A ring of 26 squares around 1/2 of a flux quantum

· · A · B C · ·
· · D E F G · ·
· · H ○ ○ I J ·
K L M ○ ○ N O P
Q R S T ○ U V ·
· · W X Y Z · ·

A flux f = 1/2 threads the hole ○, and the lettered unit squares are field-free, with Neumann walls. Bound the lowest eigenvalue λ₁ of the continuum magnetic Laplacian.

Bounds, including those on the difference between two levels, are rounded outwards (lower ones down, upper ones up). Gaps and that difference come from the printed bounds.

For an upper bound, let ψ have constant modulus, and let its phase change only across the strips from the hole to the outside: E, H and Y of length 1; BF, IJ, TX and UV of length 2; KLM and NOP of length 3; QRST of length 4. They cross at right angles in T, and add like resistors, to Σ1/length = 71/12, so λ₁ ≤ π²/(26×71/12) ≤ 0.0642.

From below, split ψ into its means on the squares and a remainder, which costs at least π². That gives 1/λ₁ ≤ 1/a + 1/π², where a is the lowest level of the squares' graph Laplacian, with the phase π on XY. Less 0.0297, that matrix has these Gaussian pivots:

square | neighbours | diagonal | pivot
A | D | 0.9703 | 0.970
B | C F | 1.9703 | 1.970
C | B G | 1.9703 | 1.463
D | A E H | 2.9703 | 1.940
E | D F | 1.9703 | 1.455
F | B E G | 2.9703 | 1.599
G | C F I | 2.9703 | 1.152
H | D M | 1.9703 | 1.116
I | G J N | 2.9703 | 2.042
J | I O | 1.9703 | 1.481
K | L Q | 1.9703 | 1.970
L | K M R | 2.9703 | 2.463
M | H L S | 2.9703 | 1.633
N | I O U | 2.9703 | 2.305
O | J N P V | 3.9703 | 2.515
P | O | 0.9703 | 0.573
Q | K R | 1.9703 | 1.332
R | L Q S | 2.9703 | 1.273
S | M R T W | 3.9703 | 1.851
T | S X | 1.9703 | 1.430
U | N V Z | 2.9703 | 2.294
V | O U | 1.9703 | 0.426
W | S X | 1.9703 | 1.173
X | T W Y | 2.9703 | 0.575
Y | X Z | 1.9703 | 0.231
Z | U Y | 1.9703 | 0.00011

All 26 are positive, so a > 0.0297 and λ₁ ≥ 0.0296. On Crouzeix–Raviart triangles of diameter h:

h | edges | Liu's bound | linear Ritz | gap/Ritz | time
1 | 176 | 0.0327 | 0.0421 | 22% | 20 ms
1/2 | 664 | 0.0351 | 0.0389 | 9.8% | 50 ms
1/4 | 2576 | 0.0361 | 0.0377 | 4.2% | 90 ms
1/8 | 10144 | 0.03661 | 0.03720 | 1.6% | 0.4 s

Given Liu's bound on a higher level, Lehmann–Goerisch with quartic elements encloses two.

f | graph bound | given | λ₁ | λ₂ | strips' bound
1/12 | 0.000890 | λ₃ ≥ 0.201 | 0.001099 to 0.001100 | 0.1057 to 0.1058 | π²/5538 ≤ 0.00179
1/6 | 0.00354 | λ₃ ≥ 0.213 | 0.004384 to 0.004386 | 0.09435 to 0.09436 | 2π²/2769 ≤ 0.00713
1/4 | 0.00794 | λ₃ ≥ 0.227 | 0.009817 to 0.009819 | 0.08010 to 0.08012 | 3π²/1846 ≤ 0.0161
1/3 | 0.0139 | λ₃ ≥ 0.241 | 0.01732 to 0.01733 | 0.06532 to 0.06534 | 8π²/2769 ≤ 0.0286
5/12 | 0.0215 | λ₃ ≥ 0.252 | 0.02679 to 0.02680 | 0.05119 to 0.05120 | 25π²/5538 ≤ 0.0446
1/2 | 0.0296 | λ₃ ≥ 0.255 | 0.036898 to 0.036901 | 0.039495 to 0.039497 | 6π²/923 ≤ 0.0642

At f = 1/2 they avoid crossing by 0.00259 to 0.00260, and the lower quartic state has these probabilities, in percent and uncertified:

  ·   · 1.2   · 0.1 0.2   ·   ·
  ·   · 1.4 0.4 0.1 0.5   ·   ·
  ·   · 3.2   ○   ○ 1.6 2.2   ·
7.3 6.6 5.6   ○   ○ 2.8 3.0 3.1
7.4 7.1 6.8 6.9   ○ 4.0 3.6   ·
  ·   · 7.1 6.8 6.0 5.0   ·   ·